Bottom of the lowest band, from local energies, in a rectangular lattice with plane group pm

A particle in the infinite continuum has H = −∇² + V, where

V = 0.6 C₁ + 0.6 C₂ + 0.5 C₃
C₁ = cos y
C₂ = sin y
C₃ = cos x sin y

The coordinates are the phases bᵢ·r of the cell's reciprocal basis, so ∇² = ∂x² + 2∂y², with energies in units of ħ²b₁²/2m. Reciprocal vectors G = (h, j) have integer entries, and |G|² = h² + 2j². Bound the least energy E₀, which is measured from V's mean.

Bounds are rounded outwards (lower ones down, upper ones up). Percentages come from the printed numbers.

Term by term V ≥ −(0.6×1 + 0.6×1 + 0.5×1) = −1.7, and subdividing the cell proves V ≥ v = −1.26. To improve on E₀ ≥ −1.26, write H = (∇ + ∇S)†·(∇ + ∇S) + ε, with S real and periodic. Here ε = V + ∇²S − |∇S|² is the local energy of exp(−S). The first term is nonnegative and annihilates exp(−S), so min ε ≤ E₀ ≤ max ε (Barta).

Build S from C₁, C₂ and C₃. Each symmetrized wave C below has −∇²C = tC, so its coefficient in ∇Cᵢ·∇Cⱼ is that in CᵢCⱼ times (tᵢ + tⱼ − t)/2.

wave | t | size at most
C₁ | 2 | 1
C₂ | 2 | 1
C₃ | 3 | 1
C₄ = cos x | 1 | 1
C₅ = cos 2x | 4 | 1
C₆ = cos 2y | 8 | 1
C₇ = sin 2y | 8 | 1
C₈ = cos x cos 2y | 9 | 1
C₉ = cos x sin 2y | 9 | 1
C₁₀ = cos 2x cos 2y | 12 | 1

C₁² = 1/2 + (1/2) C₆, so |∇C₁|² = 1 − C₆
C₁C₂ = (1/2) C₇, so ∇C₁·∇C₂ = −C₇
C₁C₃ = (1/2) C₉, so ∇C₁·∇C₃ = −C₉
C₂² = 1/2 − (1/2) C₆, so |∇C₂|² = 1 + C₆
C₂C₃ = (1/2) C₄ − (1/2) C₈, so ∇C₂·∇C₃ = C₄ + C₈
C₃² = 1/4 + (1/4) C₅ − (1/4) C₆ − (1/4) C₁₀, so |∇C₃|² = 3/4 + (1/4) C₅ + (1/4) C₆ + (3/4) C₁₀

For S = s₁C₁ + s₂C₂ + s₃C₃, ε has mean −s₁² − s₂² − 0.75 s₃², and its terms include C₁ times 0.6 − 2 s₁, C₂ times 0.6 − 2 s₂ and C₃ times 0.5 − 3 s₃.

The coefficients 0.3, 0.3 and 1/6 would make ∇²S cancel V. Tuned for a term-by-term estimate, S = 0.3 C₁ + 0.29 C₂ + 0.16 C₃ gives
ε = −0.1933 + 0.02 C₂ + 0.02 C₃ − 0.0928 C₄ − 0.0064 C₅ − 0.0005 C₆ + 0.174 C₇ − 0.0928 C₈ + 0.096 C₉ − 0.0192 C₁₀.
The waves add up to at most 0.5217 in size, so E₀ ≥ −0.715.

Tuned for the true minimum, S = 0.22 C₁ + 0.17 C₂ + 0.17 C₃ gives
ε = −0.098975 + 0.16 C₁ + 0.26 C₂ − 0.01 C₃ − 0.0578 C₄ − 0.007225 C₅ + 0.012275 C₆ + 0.0748 C₇ − 0.0578 C₈ + 0.0748 C₉ − 0.021675 C₁₀.
At (0, π), ε ≈ −0.391, and subdivision proves −0.397 ≤ ε ≤ 0.30 everywhere.

Since min ε is concave in S, it can be maximized numerically, and then proved by subdivision. The listed waves join S in order of their terms' sizes in the last ε above. The shortfall is measured from the upper end of −0.19288 ≤ E₀ ≤ −0.19287, which Ritz's method and a Schur complement give in 475 fully symmetric functions (the ground state is positive, so it has that symmetry).

waves in S | rounded coefficients of C₁, C₂, C₃ | E₀ ≥ | relative shortfall | time
C₁, C₂ and C₃ | 0.21, 0.17, 0.17 | −0.395 | 105% | 28 ms
+ C₇, C₉ | 0.26, 0.21, 0.17 | −0.344 | 78% | 34 ms
+ C₄, C₈, C₁₀ | 0.27, 0.27, 0.15 | −0.229 | 19% | 53 ms
+ C₅, C₆ | 0.27, 0.27, 0.15 | −0.227 | 18% | 52 ms
+ 10 more from the previous row's ε | 0.28, 0.29, 0.16 | −0.1999 | 3.6% | 0.1 s
+ 20 more from the previous row's ε | 0.28, 0.29, 0.16 | −0.1957 | 1.5% | 0.4 s

Add one wave to C₁, C₂ and C₃ and optimize again, for six of the seven others. C₄ with a rounded coefficient of −0.11 gives E₀ ≥ −0.308 (removing 43% of the shortfall), C₇ with 0.015 gives −0.349 (23%), C₈ with −0.0070 gives −0.384 (5.4%), C₉ with 0.013 gives −0.350 (22%) and C₁₀ with −0.0043 gives −0.389 (3.0%). C₆ removes little or nothing.

Second-order perturbation theory gives −0.6²×(1/2)/2 − 0.6²×(1/2)/2 − 0.5²×(1/4)/3 ≈ −0.2008, which is provably too low, by about 4.1% of |E₀|.